A quadrilateral in the magnetic field B = 2.5

The vertices are (0, 0), (5, 4), (3, 5) and (1, 4). Bound the lowest eigenvalue λ₁ of the continuum (−i∇ − A)², with curl A = B and hard walls.

Bounds, including that on |A|, are rounded outwards (lower ones down, upper ones up). Percentages come from the printed bounds.

The flux is 2.5×10/2π = 3.98 quanta. Take A = B(0.3x − 0.6y + 1.1, 0.4x − 0.3y + 0.3).

corner | A/B | squared
(0, 0) | (1.1, 0.3) | 1.3
(5, 4) | (0.2, 1.1) | 1.25
(3, 5) | (−1, 0) | 1
(1, 4) | (−1, −0.5) | 1.25

So |A| ≤ 1.15B, and by the triangle inequality no √λₙ moves faster than 1.15 per unit of B. If the bound so carried for level n exceeds Ritz value n − 1, Lehmann–Goerisch restores tight lower bounds below n. Each step thus spends at least one level. At B = 0, where Lehmann–Goerisch starts the chain from Liu's bound on a higher level, 2.5561 ≤ λ₁ ≤ 2.5563. Each row carries one bound to the next field, checks it against the Ritz value below it, and encloses λ₁ there.

at the old B | new B | carried bound | Ritz | λ₁
λ₂₇ ≥ 42.71 | 0.02 | (√42.71 − 0.023)² ≥ 42.40 | λ₂₆ ≤ 40.99 | 2.556 to 2.557
λ₂₅ ≥ 39.96 | 0.06 | (√39.96 − 0.046)² ≥ 39.38 | λ₂₄ ≤ 37.98 | 2.556 to 2.557
λ₂₄ ≥ 37.64 | 0.08 | (√37.64 − 0.023)² ≥ 37.35 | λ₂₃ ≤ 36.75 | 2.556 to 2.557
λ₂₂ ≥ 35.28 | 0.1 | (√35.28 − 0.023)² ≥ 35.00 | λ₂₁ ≤ 34.21 | 2.557 to 2.558
λ₂₁ ≥ 33.79 | 0.14 | (√33.79 − 0.046)² ≥ 33.25 | λ₂₀ ≤ 32.52 | 2.558 to 2.559
λ₂₀ ≥ 32.26 | 0.18 | (√32.26 − 0.046)² ≥ 31.73 | λ₁₉ ≤ 30.75 | 2.560 to 2.561
λ₁₈ ≥ 30.01 | 0.28 | (√30.01 − 0.115)² ≥ 28.76 | λ₁₇ ≤ 28.44 | 2.565 to 2.566
λ₁₇ ≥ 28.16 | 0.36 | (√28.16 − 0.092)² ≥ 27.19 | λ₁₆ ≤ 26.69 | 2.572 to 2.573
λ₁₅ ≥ 25.91 | 0.58 | (√25.91 − 0.253)² ≥ 23.39 | λ₁₄ ≤ 23.07 | 2.597 to 2.598
λ₁₄ ≥ 22.92 | 0.6 | (√22.92 − 0.023)² ≥ 22.70 | λ₁₃ ≤ 22.36 | 2.600 to 2.601
λ₁₃ ≥ 22.23 | 0.68 | (√22.23 − 0.092)² ≥ 21.37 | λ₁₂ ≤ 21.18 | 2.613 to 2.614
λ₁₂ ≥ 21.08 | 0.88 | (√21.08 − 0.23)² ≥ 19.02 | λ₁₁ ≤ 18.85 | 2.651 to 2.652
λ₁₁ ≥ 18.77 | 0.92 | (√18.77 − 0.046)² ≥ 18.37 | λ₁₀ ≤ 18.11 | 2.660 to 2.661
λ₁₀ ≥ 18.04 | 1.06 | (√18.04 − 0.161)² ≥ 16.69 | λ₉ ≤ 16.57 | 2.693 to 2.694
λ₉ ≥ 16.48 | 1.22 | (√16.48 − 0.184)² ≥ 15.01 | λ₈ ≤ 14.95 | 2.737 to 2.738
λ₈ ≥ 14.83 | 1.44 | (√14.83 − 0.253)² ≥ 12.94 | λ₇ ≤ 12.79 | 2.808 to 2.809
λ₇ ≥ 12.76 | 1.56 | (√12.76 − 0.138)² ≥ 11.79 | λ₆ ≤ 11.66 | 2.851 to 2.852
λ₆ ≥ 11.63 | 1.8 | (√11.63 − 0.276)² ≥ 9.823 | λ₅ ≤ 9.714 | 2.946 to 2.947
λ₅ ≥ 9.697 | 1.92 | (√9.697 − 0.138)² ≥ 8.856 | λ₄ ≤ 8.736 | 2.999 to 3.000
λ₄ ≥ 8.723 | 2.28 | (√8.723 − 0.414)² ≥ 6.448 | λ₃ ≤ 6.343 | 3.174 to 3.175
λ₃ ≥ 6.336 | 2.5 | (√6.336 − 0.253)² ≥ 5.126 | λ₂ ≤ 4.556 | 3.29362 to 3.29372

After 21 steps with 561 quintic functions (5.5 s), 3.29362 ≤ λ₁ ≤ 3.29372, a width of 0.014% of the magnetic shift, which is about 3.29372 − 2.5561 = 0.73762. Also 4.554 ≤ λ₂ ≤ 4.556. The Landau bound λ₁ ≥ B reaches 76% of λ₁, and the diamagnetic bound, which is the field-free 2.5561, reaches 78%. Uncertified, the field-free state has the position covariance C ≈ [0.365, 0.160; 0.160, 0.305], so its shift B² det C/tr C ≈ 0.800 in the best linear gauge is 1.08 times the true one.